Barta's bound for the XY model on a trivalent cage of 2 quadrilaterals and 8 pentagons

For 16 spins 1/2, H = Σ (−SᵢˣSⱼˣ − SᵢʸSⱼʸ) over 24 bonds: the path 1–2–…–16, 1–4, 1–7, 2–9, 3–11, 5–12, 6–14, 8–15, 10–16, 13–16. Bound the lowest energy E with total Sᶻ = 0, and the step from E to the lowest energy with Sᶻ = 1.

Bounds are rounded outwards (lower ones down, upper ones up) unless marked “about”. Errors and the step's range come from the printed bounds.

Every exchange element is −1/2, though the graph has odd loops, so E ≥ min Hψ/ψ for any ψ > 0 on the 12,870 configurations with 8 spins down. If a counts antiparallel bonds, ψ = 1 has Hψ/ψ = −0.5a. As a is at most 20 and averages 24×2×8×8/(16×15) = 64/5, −10 ≤ E ≤ −6.400.

Take ψ = tᵃ with t = 1.14. Exchanging an antiparallel bond's spins adds −½t^(the change in a) to the diagonal energy. The worst configuration at each a:
a | configurations | down spins of the worst | Hψ/ψ
20 | 28 | {1,3,5,6,9,10,13,15} | −½(4 + 8t⁻² + 8t⁻⁴) ≥ −7.447
18 | 488 | {2,3,5,7,8,10,13,14} | −½(8 + 8t⁻² + 2t⁻⁴) ≥ −7.670
16 | 1634 | {3,4,5,7,9,10,13,14} | −½(2t² + 9 + 4t⁻² + t⁻⁴) ≥ −7.635
14 | 3704 | {3,4,6,7,9,10,13,14} | −½(t⁴ + 2t² + 11) ≥ −7.645
12 | 4220 | {2,3,5,6,9,10,13,14} | −½(4t⁴ + 8) ≥ −7.378
10 | 2248 | {1,2,5,7,8,9,12,13} | −½(4t⁴ + 4t² + 2) ≥ −6.978
8 | 492 | {5…12} | −½(8t⁴) ≥ −6.756
6 | 56 | {1,4,5,6,7,12,13,14} | −½(6t⁴) ≥ −5.067
So E ≥ −7.670. Raising t worsens the row a = 14, and lowering it a = 18. Numerically, those values of a hold 31% and 18% of the true state's weight.

For comparison, a star of d bonds with Sᶻ = m has its lowest level at −Δ/4 − ½√((d+1)²/4 + (Δ² − 1)m²) if |m| ≤ (d − 1)/2, where Δ = 0 is the zz coupling. Its polarized states, at Δd/4, lie higher. H is half the sum of the stars of 3 bonds around every site, with the minima −4/4, so E ≥ ½(−16×1) = −8.

The eigenvector certifies −6.98710 ≤ E ≤ −6.98709. Barta's and Rayleigh's bounds, each optimized, with parameters counted after symmetry and errors relative to that upper end:
  tᵃ (1 parameter): −7.655 (9.6%) and −6.916 (1.0%)
  a factor per bond (3 parameters): −7.571 (8.4%) and −6.917 (1.0%)
  + pairs at distance 2 (7 parameters, 0.1 s): −7.354 (5.3%) and −6.976 (0.16%)
  + all pairs (11 parameters, 0.1 s): −7.175 (2.7%) and −6.9825 (0.066%)
Rayleigh's best t is about 1.197, and at its unrounded value Barta's bound is about −8.2.

With 7 spins down, such functions give [−7.084, −6.8607]. So by them alone the step lies between −7.084 + 6.9825 = −0.1015 and −6.8607 + 7.175 = 0.3143, which doesn't even show its sign. That sector's eigenvector certifies [−6.86565, −6.86564], and the two eigenvectors narrow the difference to [0.12144, 0.12146].